The three lowest ⁴D levels of Fe²³⁺, by Lehmann's method

Fe²³⁺ has three electrons around a clamped point nucleus of charge Z = 26. In the continuum, H = Σᵢ(pᵢ²/2 − 26/rᵢ) + Σᵢ<ⱼ 1/rᵢⱼ hartree. The sector ⁴D has spin 3/2, L = 2 and even parity, with multiplets at E₁ ≤ E₂ ≤ …. Enclose E₁, E₂ and E₃.

Bounds and ranges are rounded outwards (lower ends down, upper ends up), with c and η rounded up. Gaps and the last table's ranges come from the printed numbers.

For a large nuclear charge Z, first-order perturbation theory gives:
order as Z → ∞ | configuration | energy | at Z = 26
1 | 90.8% 1s2s3d and 9.2% 1s2p3p | −(49/72)Z² + 0.3928Z | −449.84
2 | 90.8% 1s2p3p and 9.2% 1s2s3d | −(49/72)Z² + 0.4169Z | −449.22
3 | 98.7% 1s2s4d, 1.1% 1s2p4p and 0.2% 1s2p4f | −(21/32)Z² + 0.3068Z | −435.65
4 | 98.9% 1s2p4p, 1.1% 1s2s4d and traces of others | −(21/32)Z² + 0.3383Z | −434.83

Lehmann's method needs a proved count of the ⁴D levels below some ρ. Bazley's inequality 1/r₁₂ ≥ P(P r₁₂ P)⁻¹P gives solvable Hamiltonians below H, where P projects on pairs from a set of hydrogenic and compact Slater-type orbitals. All omitted orbitals of each l are lowered to the first of them (marked ≥) and feel no repulsion, so the lowest state that uses one is infinitely degenerate, and caps every bound.
orbitals | states | cap (core + omitted orbitals) | E₁ ≥ | E₂ ≥ | E₃ ≥ | E₄ ≥
no repulsion | – | – | −460.056 | −460.056 | −443.625 | −443.625
1s–2s, 2p–4p, 3d–4d, 4f | 66 | ³S + ≥5d at −431.856 | −451.139 | −450.625 | −436.893 | −436.105
1s–2s, 2p–4p, 3d–4d, 4f + 2 compact | 115 | ³S + ≥5d at −431.311 | −450.565 | −449.862 | −436.345 | −435.469
1s–2s, 2p–5p, 3d–4d, 4f + 5 compact | 344 | ³S + ≥5d at −431.219 | −450.280 | −449.584 | −436.113 | −435.146
1s–2s, 2p–5p, 3d–4d, 4f + 14 compact | 1575 | ³S + ≥5d at −431.193 | −450.109 | −449.476 | −435.898 | −435.040
1s–2s, 2p–7p, 3d–4d, 4f + 25 compact | 6582 | ³S + ≥5d at −431.187 | −450.077 | −449.451 | −435.832 | −435.012

From above, 500 Gaussians exp(−Σ aᵢⱼ rᵢ·rⱼ) times (uₓ + iu_y)(vₓ + iv_y), with u and v linear in the rᵢ, projected on ⁴D, give E₁ ≤ −450.06219, E₂ ≤ −449.43393 and E₃ ≤ −435.8028. E₁ and E₂ are at least 0.61 apart; E₂ and E₃ are at least 13 apart; E₃ and E₄ are at least 0.79 apart. So exactly three levels lie below ρ = −435.012.

If (H − x)(H − ρ)/(H + c) is negative on a j-dimensional trial space, with H + c > 0, at least j levels lie between x and ρ. For normalized Ritz vectors ψᵢ with values Uᵢ, the inverse is needed only on Rᵢ = (H − Uᵢ)ψᵢ, and only from above (Goerisch). Split H into kinetic and potential energy, T + V. In this sector H ≥ −450.077, so a dilation gives 0.85T + V ≥ −450.077/0.85. Hence H + c ≥ 0.15(T + 40) for c = 536 ≥ 0.15 × 40 + 450.077/0.85. Heat kernels then give a matrix η ≥ ⟨Rᵢ,(T + 40)⁻¹Rⱼ⟩. As (ρ + c)/0.15 ≤ 674, level i loses about 674ηᵢᵢ/(ρ − Uᵢ) while that is well below the spacings. Otherwise a higher vector's loss can drag down the levels beneath it. The proved bounds solve the whole 3×3 problem, in ball arithmetic.
20 Gaussians (2.7 s):
  U₁ = −449.455, ‖R₁‖² = 44500, η₁₁ = 0.485, proved E₁ ≥ −530.7
  U₂ = −448.332, ‖R₂‖² = 57700, η₂₂ = 0.884, proved E₂ ≥ −478.2
  U₃ = −435.182, ‖R₃‖² = 43200, η₃₃ = 0.455, proved E₃ ≥ −466.7
60 Gaussians (7.6 s):
  U₁ = −450.036, ‖R₁‖² = 16800, η₁₁ = 0.0244, proved E₁ ≥ −458.37
  U₂ = −449.389, ‖R₂‖² = 17600, η₂₂ = 0.0385, proved E₂ ≥ −451.29
  U₃ = −435.761, ‖R₃‖² = 16700, η₃₃ = 0.0325, proved E₃ ≥ −451.0
200 Gaussians (41 s):
  U₁ = −450.0615, ‖R₁‖² = 3340, loss ≈ 674 × 6.64×10⁻⁴/15.0 = 0.030, proved E₁ ≥ −450.0914
  U₂ = −449.4330, ‖R₂‖² = 3420, loss ≈ 674 × 9.60×10⁻⁴/14.4 = 0.045, proved E₂ ≥ −449.4779
  U₃ = −435.801, ‖R₃‖² = 3500, loss ≈ 674 × 0.00102/0.789 = 0.87, proved E₃ ≥ −436.663
500 Gaussians (230 s):
  U₁ = −450.06219, ‖R₁‖² = 792, loss ≈ 674 × 4.17×10⁻⁵/15.1 = 0.0019, proved E₁ ≥ −450.06407
  U₂ = −449.43393, ‖R₂‖² = 865, loss ≈ 674 × 6.05×10⁻⁵/14.4 = 0.0028, proved E₂ ≥ −449.43677
  U₃ = −435.8028, ‖R₃‖² = 865, loss ≈ 674 × 5.72×10⁻⁵/0.791 = 0.049, proved E₃ ≥ −435.8515

Lower bounds with 500 Gaussians, and gaps relative to binding energies of about 32.4, 31.8 and 18.1:
method | E₁ | E₂ | E₃
comparison Hamiltonian | −450.077 (0.046%) | −449.451 (0.054%) | −435.832 (0.16%)
Lehmann without the weight 1/(H + c) | −1530 (3300%) | −509.6 (189%) | −502.6 (369%)
one vector, ρ = the next comparison level | −450.0981 (0.11%) | −449.43690 (0.0093%) | −435.8515 (0.27%)
one vector, ρ = the bound just proved for the level above | −450.0973 (0.11%) | −449.43690 (0.0093%) | −435.8515 (0.27%)
all three vectors together | −450.06407 (0.0058%) | −449.43677 (0.0089%) | −435.8515 (0.27%)
For E₁, moving ρ from −449.451 to −435.012 by including the higher vectors narrows the gap by a factor of 19.

The ⁴D continuum starts at the lowest ³S level of Fe²⁴⁺, which a separate calculation puts in [−417.6616, −417.6614]. The best enclosures follow, with each binding energy also written as 288/ν². The last two columns are the trial states', and uncertified.
i | Eᵢ | Eᵢ − E₁ | binding | ν | ⟨Σrᵢ⟩ | repulsion
1 | [−450.06407, −450.06219] | 0 | [32.4005, 32.4027] | [2.98129, 2.98141] | 0.729 | 9.774
2 | [−449.43677, −449.43393] | [0.6254, 0.6302] | [31.7723, 31.7754] | [3.01058, 3.01074] | 0.762 | 10.40
3 | [−435.832, −435.8028] | [14.230, 14.262] | [18.141, 18.171] | [3.9811, 3.9845] | 1.16 | 7.667